SU(3) fermions at fillings 1/5, 4/5 and 4/3 of the n = 1 Landau level, with dipolar repulsion

Fermions with three degenerate flavours on the infinite plane are confined to the n = 1 Landau level, with ν particles per flux quantum. Lengths are in magnetic lengths. Parallel dipoles stand side by side in a frozen Gaussian transverse state with oscillator length 0.6. The net contact term is tuned to zero, and the rest falls as 1/r³. The pair potential is v(r) = (4/√π) ∫₀^∞ s² exp(−s²r²) ds/(1 + 0.72s²)^(3/2). The level's form factor is F = 1 − (1/2)x, with x = k². We bound ε, the least interaction energy per particle less the uniform mean field, over all flavour states, in this projected model.

Bounds are rounded outwards: lower ones and their terms down, and upper ones (the trial states' energies) up. Gaps and percentages come from the printed numbers.

The guiding centres Rⱼ have a structure factor s = ⟨|Σⱼ exp(ik·Rⱼ)|²⟩/N ≥ 0, averaged over angles and without the mean density's peak. Write x = k² and [f] = ∫s f exp(−x/2) dx. A particle has on average aₘ = 2ν − 2(−1)ᵐ + [Lₘ] ≥ 0 partners of relative angular momentum m, with Laguerre's Lₘ(x). Swapping a pair's flavours gives −(−1)ᵐ, so the SU(3) generators' structure factor, also nonnegative, has moments [Lₘ]′ = 16/3 − (4/3)aₘ for even m and −16/3 + (2/3)aₘ for odd m. With U = (1 − (1/2)x)² v̂/(4π), ε = ε₀ + [U]/2, where ε₀ = −½∫U exp(−x/2) dx = −0.22022, rounded down. Since s ≥ 0, any W ≤ U has [W] ≤ [U], and any Y ≥ 0 has [Y] ≥ 0. A certificate is a W whose moment the constraints bound from below. Interval arithmetic proves each inequality for all x > 0.

ν = 1/5.
W = (7/60)L₀ + 0.027L₁ + 0.086L₂ + 0.019L₃ = 373/1500 − 0.256x + 0.143x²/2 − 0.019x³/6 ≤ U
Y = 0.001L₀ ≥ 0

x | 0.5 | 1 | 1.8 | 4 | 7.6 | 10 | 15
U | 0.2279 | 0.0841 | 0.0027 | 0.1921 | 1.049 | 1.796 | 3.577
W | 0.1381 | 0.0610 | 0.0011 | 0.1660 | 1.043 | 1.672 | 1.809
Y | 0.0010 | 0.0010 | 0.0010 | 0.0010 | 0.0010 | 0.0010 | 0.0010

So [W] − [Y]′ = 0.308 − (373/750)ν + 0.118a₀ + 0.027a₁ + 0.086a₂ + 0.019a₃, and ε ≥ −0.22022 + 0.10426 = −0.11596.

ν = 4/5.
W = 0.0566L₀ + 0.0553L₂ + 0.0044L₃ = 0.1163 − 0.1238x + 0.0685x²/2 − 0.0044x³/6 ≤ U

x | 0.5 | 1 | 2.1 | 4 | 7 | 10 | 18.5
U | 0.2279 | 0.0841 | 0.0006 | 0.1921 | 0.8791 | 1.796 | 4.933
W | 0.0629 | 0.0260 | 0.0006 | 0.1222 | 0.6764 | 1.570 | 4.905

So [W] = 0.215 − 0.2326ν + 0.0566a₀ + 0.0553a₂ + 0.0044a₃, and ε ≥ −0.22022 + 0.01446 = −0.20576.

ν = 4/3. No short certificate was found that gains much.

Upper bounds come from Hartree–Fock states with full flavours and one partly filled. Uniform occupation f of a flavour gives its particles fε₀. Three crystals that converged poorly are left out.

State | ν = 1/5 | ν = 4/5 | ν = 4/3
uniform occupation | −0.0440 | −0.1761 | −0.1835
stripes | −0.0811 (period 5) | −0.1854 (period 5) | −0.1927 (period 4.9)
triangular Wigner crystal | −0.0932 | −0.1884 (of holes) | −0.1934
triangular crystal of 2-particle bubbles | – | – | −0.1930

Optimized lower bounds follow, first from the pair constraints up to a given m, and last with one group of them left out.

Constraints | ν = 1/5 | ν = 4/5 | ν = 4/3 | Time
s ≥ 0 alone | −0.2203 | −0.2203 | −0.2203 | –
m ≤ 1 | −0.2203 | −0.2203 | −0.2203 | 0.04 s
m ≤ 3 | −0.1116 | −0.2057 | −0.2203 | 0.06 s
m ≤ 5 | −0.1021 | −0.2035 | −0.2203 | 0.07 s
m ≤ 7 | −0.1011 | −0.2034 | −0.2203 | 0.09 s
m ≤ 11 | −0.1011 | −0.2033 | −0.2203 | 0.1 s
m ≤ 15 | −0.1010 | −0.2033 | −0.2203 | 0.2 s
m ≤ 19 | −0.1009 | −0.2033 | −0.2203 | 0.2 s
m ≤ 18 without aₘ ≥ 0 | −0.2203 | −0.2203 | −0.2203 | –
m ≤ 19 without the flavour channel | −0.1009 | −0.2033 | −0.2203 | –

With gaps relative to the best trial energy:
At ν = 1/5, −0.1009 ≤ ε ≤ −0.0932 (8.3%); at maximal polarization, the pair constraints of the one partly filled flavour give ε ≥ −0.1008.
At ν = 4/5, −0.2033 ≤ ε ≤ −0.1884 (7.9%); at maximal polarization, the pair constraints of the one partly filled flavour give ε ≥ −0.1904.
At ν = 4/3, −0.2203 ≤ ε ≤ −0.1934 (14%); at maximal polarization, the pair constraints of the one partly filled flavour give ε ≥ −0.1993.

The first amplitudes at the relaxations' optima are uncertified, and 0 means under 0.0005. They're left out for ν = 4/3.

m | 0 | 1 | 2 | 3 | 4 | 5 | 6 | 7
pseudopotential Vₘ | 0.210 | 0.0898 | 0.137 | 0.0554 | 0.0296 | 0.0186 | 0.0130 | 0.00965
ν = 1/5: aₘ with pair constraints | 0 | 0 | 0 | 0 | 0 | 0 | 0 | 0
in the best trial state | 0 | 0.01 | 0 | 0.17 | 0 | 0.71 | 0 | 1.39
ν = 4/5: aₘ with pair constraints | 0 | 3.07 | 0 | 0.94 | 4.30 | 0 | 0 | 4.84
in the best trial state | 0 | 3.00 | 0 | 3.04 | 0 | 3.18 | 0 | 3.35